Choosing moments to bound the energy of [5]radialene in the Hubbard model

The molecule is C₁₀H₁₀, with the SMILES C=C1C(=C)C(=C)C(=C)C1=C. Its 10 carbons, numbered in that order, have one π orbital each, and the 10 bonds are 1–2–3–4, 5–6, 7–8, 9–10, 2–9, 3–5, 5–7 and 7–9. The Hamiltonian is H = −t Σ hᵢⱼ + U Σ nᵢ↑nᵢ↓, where hᵢⱼ = Σσ (c†ᵢσ cⱼσ + h.c.) hops along a bond. Here t = 1 and U = 4, so energies are in units of t.

E₀ is the lowest energy of this finite lattice model with 10 π electrons. Which of 10 families of constraints raise a lower bound on it most?

Bounds are rounded outwards (lower ones down, upper ones up), and in the table of candidates, shares between 1.5% and 2% are rounded down. Unless stated otherwise, gaps and percentages come from the printed numbers.

The Hückel levels are −2.414, −1.356 (twice), −0.477 (twice), 0.414, 0.738 (twice) and 2.095 (twice), so 10 free electrons close a shell below a gap of 0.891, at a total of −12.16. With the interaction, the best determinant found, which breaks spin symmetry with |n↑ − n↓| up to 0.88, gives E₀ ≤ −4.267, and a Lanczos vector of spin 0 over 63,504 determinants gives E₀ ≤ −5.585. Their difference, 1.318, serves as the correlation energy.

A ground state makes the matrix ⟨A†B⟩ positive semidefinite for A, B in any list of operators, and has ⟨A†(Σnᵢ − 10)⟩ = 0, so the least ⟨H⟩ under these conditions is a lower bound. The first list has 1, cᵢσ, nᵢ, nᵢ↑nᵢ↓, cᵢ↑cᵢ↓, the spins Sᵢ and their adjoints. Averaging over spin rotations and the 10 permutations of the atoms that preserve H leaves 49 unknown moments, and the bound is −12.160. No state has the optimal moments found. They make atom 2 empty, single and double with probabilities p₀ = 0.000, p₁ = 1.000 and p₂ = 0.000, for which Cauchy–Schwarz limits √(⟨h₁₂⟩² + ⟨h₂₃⟩² + ⟨h₂₉⟩²) to √(8p₁)(√p₀ + √p₂) = 0.00, yet they have √(1.670² + 0.762² + 0.762²) = 1.99.

At atom 2 the equations of motion are
  [c₂↑, H] = −c₁↑ − c₃↑ − c₉↑ + 4n₂↓c₂↑,
  [n₂↓c₂↑, H] = 4n₂↓c₂↑ − (n₂↓c₁↑ − S⁻₂c₁↓ + c†₁↓c₂↑c₂↓) − (n₂↓c₃↑ − S⁻₂c₃↓ + c†₃↓c₂↑c₂↓) − (n₂↓c₉↑ − S⁻₂c₉↓ + c†₉↓c₂↑c₂↓).
They suggest some of these 10 candidates, each taken together with adjoints, spin-rotated images and i ↔ j:
- Hubbard operators: nᵢ↓cᵢ↑ on the 10 atoms
- bond hops: c†ᵢσ cⱼσ′ on the 10 bonds
- bond pairs: cᵢσ cⱼσ′ on the 10 bonds
- spin-dressed electrons: Sᶻᵢcⱼ↑ + S⁻ᵢcⱼ↓ on the 10 bonds
- charge-dressed electrons: nᵢcⱼ↑ on the 10 bonds
- spin-dressed Hubbard operators: Sᶻᵢ(nⱼ↓ − ½)cⱼ↑ + S⁻ᵢ(nⱼ↑ − ½)cⱼ↓ on the 10 bonds
- distant spin dressings: Sᶻᵢcₖ↑ + S⁻ᵢcₖ↓ on the 15 pairs i, k two bonds apart
- two-site density matrices: ρ ⪰ 0 on the 10 bonds
- three-site density matrices: ρ ⪰ 0 on the 15 connected triples
- stationarity conditions: ⟨[H, A†B]⟩ = 0, true of any eigenstate, for A and B of the form cᵢ↑ or nᵢ↓cᵢ↑

Each round tries every candidate left. The table gives the share of the remaining gap that it closes, and the best is kept. A row ends when its family is kept. We stop after six rounds. Figures for sets whose bounds aren't printed use unrounded values.

candidate | round 1 | round 2 | round 3 | round 4 | round 5 | round 6
Hubbard operators | 87%
bond hops | 83% | 1% | 19% | 1.6% | 4% | 4%
bond pairs | 58% | 0% | 0% | 0% | 0% | 0%
spin-dressed electrons | 0% | 60%
charge-dressed electrons | 67% | 19% | 6% | 6% | 5% | 10%
spin-dressed Hubbard operators | 0% | 29% | 32% | 33%
distant spin dressings | 0% | 32% | 56%
two-site density matrices | 43% | 0% | 0.1% | 0.1% | 2% | 0%
three-site density matrices | 72% | 2% | 38% | 1% | 5%
stationarity conditions | 0% | <0.1% | 1% | 1% | 1% | 1%

round | added | moments | largest block | seconds for the kept set | E₀ ≥ | gap/correlation energy
1 | Hubbard operators | 66 | 12 | 0.07 | −6.409 | 63%
2 | spin-dressed electrons | 119 | 23 | 0.1 | −5.912 | 25%
3 | distant spin dressings | 252 | 38 | 0.6 | −5.730 | 11%
4 | spin-dressed Hubbard operators | 366 | 49 | 1.4 | −5.682 | 7.4%
5 | three-site density matrices | 434 | 49 | 1.8 | −5.677 | 7.0%
6 | charge-dressed electrons | 554 | 60 | 3.2 | −5.668 | 6.3%

The spin-dressed electrons work together with the Hubbard operators: they raise the bound by under 0.001 in round 1, but by 0.497 in round 2. Once the Hubbard operators are in, the gain from bond hops falls from 5.478 to 0.006. Leaving one family out of the final set multiplies its gap by 3.7 (Hubbard operators), 2.0 (spin-dressed electrons), 1.50 (distant spin dressings), 1.57 (spin-dressed Hubbard operators), 1.12 (three-site density matrices) and 1.11 (charge-dressed electrons).

Here are some uncertified moments of the optima found, beside the symmetry-averaged trial state's. Spin correlations are left out where the energy needn't fix them yet.

moment | round 1 | round 2 | round 6 | trial state
⟨n₁⟩ | 1.000 | 0.999 | 0.999 | 0.999
⟨n₂⟩ | 1.000 | 1.001 | 1.001 | 1.001
⟨n₁↑n₁↓⟩ | 0.053 | 0.064 | 0.070 | 0.073
⟨n₂↑n₂↓⟩ | 0.108 | 0.115 | 0.119 | 0.116
⟨h₁₂⟩ | 1.135 | 1.171 | 1.208 | 1.247
⟨h₂₃⟩ | 0.793 | 0.726 | 0.680 | 0.628
⟨S₁·S₂⟩ | – | −0.471 | −0.470 | −0.492
⟨S₂·S₃⟩ | – | −0.211 | −0.135 | −0.121

The mean occupations per one-electron orbital, each rounded on its own, are:

level | round 1 | round 2 | round 6 | trial state
−2.414 | 1.923 | 1.874 | 1.870 | 1.854
−1.356 | 1.801 | 1.790 | 1.776 | 1.765
−0.477 | 1.430 | 1.510 | 1.536 | 1.574
0.414 | 0.618 | 0.552 | 0.519 | 0.454
0.738 | 0.403 | 0.346 | 0.340 | 0.341
2.095 | 0.096 | 0.141 | 0.153 | 0.166

With the multipliers checked in interval arithmetic, the families kept give −5.668 ≤ E₀ ≤ −5.585. For other values of U, here is the bracket with the first list and Hubbard operators, and the share of it that one more family closes.

U | 1 | 2 | 8 | 16
E₀ ≤ | −9.896 | −8.084 | −3.208 | −1.671
E₀ ≥ | −10.024 | −8.477 | −4.179 | −2.364
bond hops | 0% | 0% | 3% | 2%
bond pairs | 0% | 0% | 0% | 0%
spin-dressed electrons | 64% | 62% | 64% | 69%
charge-dressed electrons | 30% | 22% | 20% | 18%
spin-dressed Hubbard operators | 30% | 27% | 49% | 68%
distant spin dressings | 40% | 38% | 23% | 12%
two-site density matrices | 0% | 0% | 0% | 0%
three-site density matrices | 1% | 1% | 6% | 11%
stationarity conditions | 0% | <0.1% | 0% | 0%